Weighted Anderson clusters for the spin-(½, 3/2, 3/2) Heisenberg distorted diamond chain

Each cell n ∈ ℤ has spins aₙ, bₙ and cₙ of lengths ½, 3/2 and 3/2 (ħ = 1), and

H = Σₙ [aₙ·bₙ + cₙ·aₙ₊₁ + 2 bₙ·cₙ + 0.5 (aₙ·cₙ + bₙ·aₙ₊₁)].

Bound the ground-state energy per cell, e, by sharing each coupling among its copies in a finite cluster, equally and then optimally.

Gaps come from the printed, rounded bounds.

If the translates of K add up to H, then e is at least K's lowest level. All bounds are verified and rounded outwards. On the consecutive sites a₁, b₁, c₁, a₂ (written a₁…a₂), equal shares give

K = a₁·b₁ + c₁·a₂ + 2 b₁·c₁ + (1/2) (a₁·c₁ + b₁·a₂).

For total spin 0, with a₁ + b₁ of length 1 or 2, the matrix is [[−65/8, √15/8], [√15/8, −51/8]]. The sectors of K begin at −8.25 for total spin 0 (2 multiplets), −7.654 for 1 (4), −4.841 for 2 (4), −0.041 for 3 (3) and 6.75 for 4 (1). So e ≥ −8.25.

On a₁…b₂, equal shares give

K = (1/2) (a₁·b₁ + a₂·b₂ + a₁·c₁ + b₁·a₂) + c₁·a₂ + 2 b₁·c₁.

The lowest sectors of K begin at −8.231 for total spin ½ (8 multiplets), −8.242 for 3/2 (13), −7.349 for 5/2 (12) and −4.588 for 7/2 (8). So e ≥ −8.242.

The lowest multiplet has ⟨a₁·b₁⟩ = −0.18 and ⟨a₂·b₂⟩ = −1.16. To first order, moving part of a positive coupling to a copy with a higher mean raises the level. Optimizing and rounding gives

K = 0.75 a₁·b₁ + 0.25 a₂·b₂ + c₁·a₂ + 2 b₁·c₁ + 0.5 a₁·c₁ + 0.5 b₁·a₂.

The lowest sectors of K begin at −7.907 for total spin ½, −8.0971 for 3/2, −7.453 for 5/2 and −4.695 for 7/2. So e ≥ −8.098.

Matrix-product states of bond dimension χ give e ≤ −7.120 (χ = 2), −7.959 (χ = 4), −8.001 (χ = 8), −8.005 (χ = 16) and −8.006 (χ = 32 to 48). For 7 of the 12 clusters tried, picked by their results, the table has the lower bound with equal shares, that level's total spin, and the bound with optimized shares. A gap is the distance to −8.006 as a fraction of |e| ≈ 8.006.

cluster | spins | states | equal shares | total spin | gap | optimized | gap | time
a₁…a₂ | 4 | 64 | −8.25 | 0 | 3.0% | −8.25 | 3.0% | 0.01 s
b₁…c₂ | 5 | 512 | −8.097 | ½ | 1.1% | −8.097 | 1.1% | 0.01 s
a₁…c₂ | 6 | 1024 | −8.326 | 0 | 4.0% | −8.097 | 1.1% | 0.06 s
a₁…a₃ | 7 | 2048 | −8.070 | ½ | 0.80% | −8.050 | 0.55% | 0.09 s
b₁…b₃ | 7 | 4096 | −8.255 | 3/2 | 3.1% | −8.063 | 0.71% | 0.2 s
c₁…c₃ | 7 | 4096 | −8.255 | 3/2 | 3.1% | −8.063 | 0.71% | 0.2 s
a₁…b₃ | 8 | 8192 | −8.174 | 1 | 2.1% | −8.049 | 0.54% | 0.3 s

So −8.049 ≤ e ≤ −8.006. The lower bound comes from the row a₁…b₃, whose shares are listed below. The cluster b₁…b₃, which cuts a₁·b₁, a₁·c₁ on the left and b₃·c₃, a₃·c₃, b₃·a₄ on the right, leaves an optimized gap of 0.057, which is 1.3 times the 0.044 of a₁…a₃, which cuts c₀·a₁, b₀·a₁ on the left and a₃·b₃, a₃·c₃ on the right. On a₁…a₃ optimizing gains 0.020. With the rest kept equal, reweighting aₙ·bₙ and cₙ·aₙ₊₁ alone recovers 99% of the unrounded gain; bₙ·cₙ alone, under 0.1%; aₙ·cₙ and bₙ·aₙ₊₁ alone, 96% (separate gains need not add up).

On a₁…b₃, the rounded shares below, listed from left to right, prove e ≥ −8.049. At the optimum, some state of the lowest level gives all copies of a term one mean. The means are uncertified.

term | copies' means at equal shares | new shares | common mean at the optimum | trial state
aₙ·bₙ | −0.97, −0.22, −1.18 | 0.26, 0.71, 0.03 | −0.801 | −0.753
cₙ·aₙ₊₁ | −0.97, −0.43 | 0.63, 0.37 | −0.798 | −0.753
bₙ·cₙ | −3.49, −3.69 | 0.89, 1.11 | −3.518 | −3.527
aₙ·cₙ | 0.71, 0.19 | 0.14, 0.36 | 0.587 | 0.555
bₙ·aₙ₊₁ | 0.71, 0.38 | 0.31, 0.19 | 0.585 | 0.555

Periodic rings have the uncertified energies per cell −8.0970 for 2 cells (below [−8.049, −8.006]) and −7.9309 for 3 (above).

With coupling J on aₙ·cₙ and bₙ·aₙ₊₁, the cluster a₁…b₂ has these rounded best shares. The upper bounds use χ ≤ 16.

J | equal-share bound | shares of aₙ·bₙ | e ≥ | e ≤
0.25 | −8.447 | 0.65, 0.35 | −8.411 | −8.289
0.75 | −8.222 | 0.9, 0.1 | −7.797 | −7.737
1 | −8.350 | 1, 0 | −7.5 | −7.499999
1.5 | −9.269 | 1.5, −0.5 | −8.599 | −8.257